Moment hierarchy for the spin-1/2 XYZ model on the triangle-decorated tungsten carbide net, J = (1, 1), η = 0.8, Δ = 0.2

Spins 1/2 with Pauli matrices X, Y, Z sit on the infinite tungsten carbide net with an extra site joined to both ends of every bond. Its 3D cell has eight sites (A1, A2, B1 to B6), and A2(−1,0,0) is A2 shifted by (−1,0,0) cells. Each cell's 18 bonds form two symmetry classes:
class 1, J₁ = 1: A1–A2, A1–A2(−1,0,0), A1–A2(0,1,0), A1–A2(0,0,1), A1–A2(−1,0,1), A1–A2(0,1,1) (original bonds, making a connected net)
class 2, J₂ = 1: A1–B1, A1–B2, A1–B3, A1–B4, A1–B5(0,1,1), A1–B6(−1,0,0), A2–B1, A2–B2(0,0,−1), A2–B3(1,0,−1), A2–B4(0,−1,0), A2–B5, A2–B6 (making a connected net)
H = Σ J (XᵢXⱼ + η YᵢYⱼ + Δ ZᵢZⱼ) counts each bond once, with η = 0.8 and Δ = 0.2. Bound the ground-state energy per site, e.

Bounds and proved ranges are rounded outwards (lower ends down, upper ends up). Gaps and percentages come from the printed numbers.

Let x₁, x₂ be the means of ⟨XX⟩ over each class, y₁, y₂ those of ⟨YY⟩ over each class and z₁, z₂ those of ⟨ZZ⟩ over each class. Then e = 0.75 x₁ + 1.5 x₂ + 0.6 y₁ + 1.2 y₂ + 0.15 z₁ + 0.3 z₂. Squares give a first bound. Products are symmetrized, so that anticommuting strings cancel, and a string outside H is bounded by ±1.
Call B1 site 0 and A1, A2 sites 1 to 2, with T₁ = X₀X₁+X₀X₂, T₂ = Y₀Y₁+Y₀Y₂ and T₃ = Z₀Z₁+Z₀Z₂. For V = 1.9 + T₁ + 0.7 T₂ + 0.1 T₃,
  0 ≤ V² = 3.61 + 3.8 T₁ + 2.66 T₂ + 0.38 T₃ + T₁² + 1.4 T₁T₂ + 0.2 T₁T₃ + 0.49 T₂² + 0.14 T₂T₃ + 0.01 T₃².
On average T₁ = 2x₂, T₂ = 2y₂, T₃ = 2z₂, T₁² = 2 + 2x₁, T₁T₂ = −2z₂, T₁T₃ = −2y₂, T₂² = 2 + 2y₁, T₂T₃ = −2x₂ and T₃² = 2 + 2z₁, so 2x₁ + 7.32 x₂ + 0.98 y₁ + 4.92 y₂ + 0.02 z₁ − 2.04 z₂ ≥ −6.61.
At the same site, for V = 0.1 − 0.9 T₁ + T₂,
  0 ≤ V² = 0.01 − 0.18 T₁ + 0.2 T₂ + 0.81 T₁² − 1.8 T₁T₂ + T₂².
On average T₁ = 2x₂, T₂ = 2y₂, T₁² = 2 + 2x₁, T₁T₂ = −2z₂ and T₂² = 2 + 2y₁, so 1.62 x₁ − 0.36 x₂ + 2y₁ + 0.4 y₂ + 3.6 z₂ ≥ −3.63.
Multiplying by 0.2145 and 0.1949 and adding gives e ≥ −2.12534 + R, with the remainder R = 0.00527 x₁ + 0.00003 x₂ − 0.00001 y₁ + 0.0667 y₂ + 0.14571 z₁ + 0.03594 z₂ (rounded away from zero). Since x₁ ≥ −1, x₂ ≥ −1, y₁ ≤ 1, y₂ ≥ −1, z₁ ≥ −1 and z₂ ≥ −1, R ≥ −0.25366. So e ≥ −2.3790.

Any state bounds e from above. These repeat a unit along the given cell vectors, perhaps with commuting or disjoint gates on top, so that interval arithmetic can evaluate them on the infinite lattice.
optimized unit | repeated by | e ≤
eight unentangled spins | (1,0,0) (0,1,0) (0,0,1) | −1.0166
eight spins with 18 commuting gates exp(−iθSᶻSᶻ), one a bond, in local axes | (1,0,0) (0,1,0) (0,0,1) | −1.1039
one 16-site cluster | (1,0,0) (0,1,0) (0,0,2) | −1.0927
one 16-site cluster joined by three 4-site gates | (1,0,0) (0,1,0) (0,0,2) | −1.1436

The matrix ⟨P†Q⟩ over any list of operators is positive semidefinite in every state. A ground state averaged over symmetries keeps its energy, so entries can be equated under translations and 24 point operations, and many vanish or coincide by spin symmetries and time reversal. Optimizing over the remaining entries, or moments, is a semidefinite program, whose dual certificate is verified in interval arithmetic. Lists are centred on A1 and B1, with 1 included, and reach is the sum of an operator's sites' distances from the centre, in bonds. For example, with A1, A2, B1, A2(−1,0,0) as sites 0 to 3, the matrix's real part includes
P \ Q | X₀ | X₁ | X₂ | iZ₀Y₂ | iZ₀Y₃
X₀ | 1 | x₁ | x₂ | y₂ | y₁
X₁ | x₁ | 1 | x₂ | 0 | 0
X₂ | x₂ | x₂ | 1 | −z₂ | 0
iZ₀Y₂ | y₂ | 0 | −z₂ | 1 | ⟨Y₂Y₃⟩
iZ₀Y₃ | y₁ | 0 | 0 | ⟨Y₂Y₃⟩ | 1

rung | operators added (how many at each centre) | moments | e ≥ | relative gap to −1.1436 | seconds
1 | X, Y, Z to reach 1 (39+9); H's own bond strings to reach 1 (36+6) | 33 | −1.5359 | 34% | <0.1
2 | X, Y, Z to reach 3 (585+297); H's own bond strings to reach 2 (54+9) | 840 | −1.4238 | 25% | 2
3 | other Pauli strings on bonds to reach 2 (108+18) | 939 | −1.3436 | 17% | 3
4 | other Pauli strings on bonds to reach 4 (648+222) | 3405 | −1.3405 | 17% | 23

Starting from rung 3's −1.3436, each group of operators is either dropped or extended by one shell, and the extensions' gains were used to choose rung 4:
operators | e ≥ if dropped | next reach (how many) | moments | e ≥ if extended
X, Y, Z | −1.4238 | not run | – | –
H's own bond strings | −1.3789 | 3 (234+69) | 2043 | −1.3436
other Pauli strings on bonds | −1.4238 | 3 (468+138) | 2445 | −1.3406
Of the extensions that were run, that of other Pauli strings on bonds gains most, 0.003 or 1.5% of that rung's gap.

Rung 4 raises the −2.3790 worked out above to −1.3405, with a separate certificate that isn't printed. So −1.3405 ≤ e ≤ −1.1436, which is 0.1270 to 0.3239 below the unentangled state's −1.0166. Minimizing and maximizing a mean under rung 3 and e ≤ −1.1436 bounds it too.
symmetry-averaged mean | rung 4, uncertified | best trial state | proved range
x₁ | −0.142 | 0.087 | −0.845 to 0.638
x₂ | −0.405 | −0.490 | −0.813 to −0.046
y₁ | −0.108 | −0.012 | not run
y₂ | −0.384 | −0.336 | not run
z₁ | −0.053 | 0.026 | not run
z₂ | −0.310 | −0.225 | −0.591 to 0.008
XX on A1–B6 (2 steps) | −0.048 | not run | −0.770 to 0.573
XX on A1–B1(0,0,1) (2 steps) | −0.057 | not run | −0.781 to 0.865
XX on A1–B3(0,1,0) (3 steps) | −0.100 | not run | −0.781 to 0.692
XX on A1–A2(1,1,0) (3 steps) | −0.075 | not run | not run

At other values of Δ, rung 3 and a state with commuting gates, its repeating unit and angles chosen afresh for each row, give these bounds, beside some of the rung's uncertified means:
Δ | e ≥ | e ≤ | relative gap | z₁ | z₂ | XX on A1–B6
−0.4 | −1.0392 | −1.0171 | 2.2% | −0.06 | −0.31 | −0.03
−0.2 | −1.1405 | −1.0301 | 11% | −0.06 | −0.31 | −0.03
0 | −1.2419 | −1.0596 | 17% | −0.06 | −0.31 | −0.03
0.4 | −1.4459 | −1.2016 | 20% | −0.07 | −0.31 | −0.03
0.6 | −1.5498 | −1.2690 | 22% | −0.07 | −0.32 | −0.03
1 | −1.7851 | −1.4462 | 23% | −0.12 | −0.39 | −0.04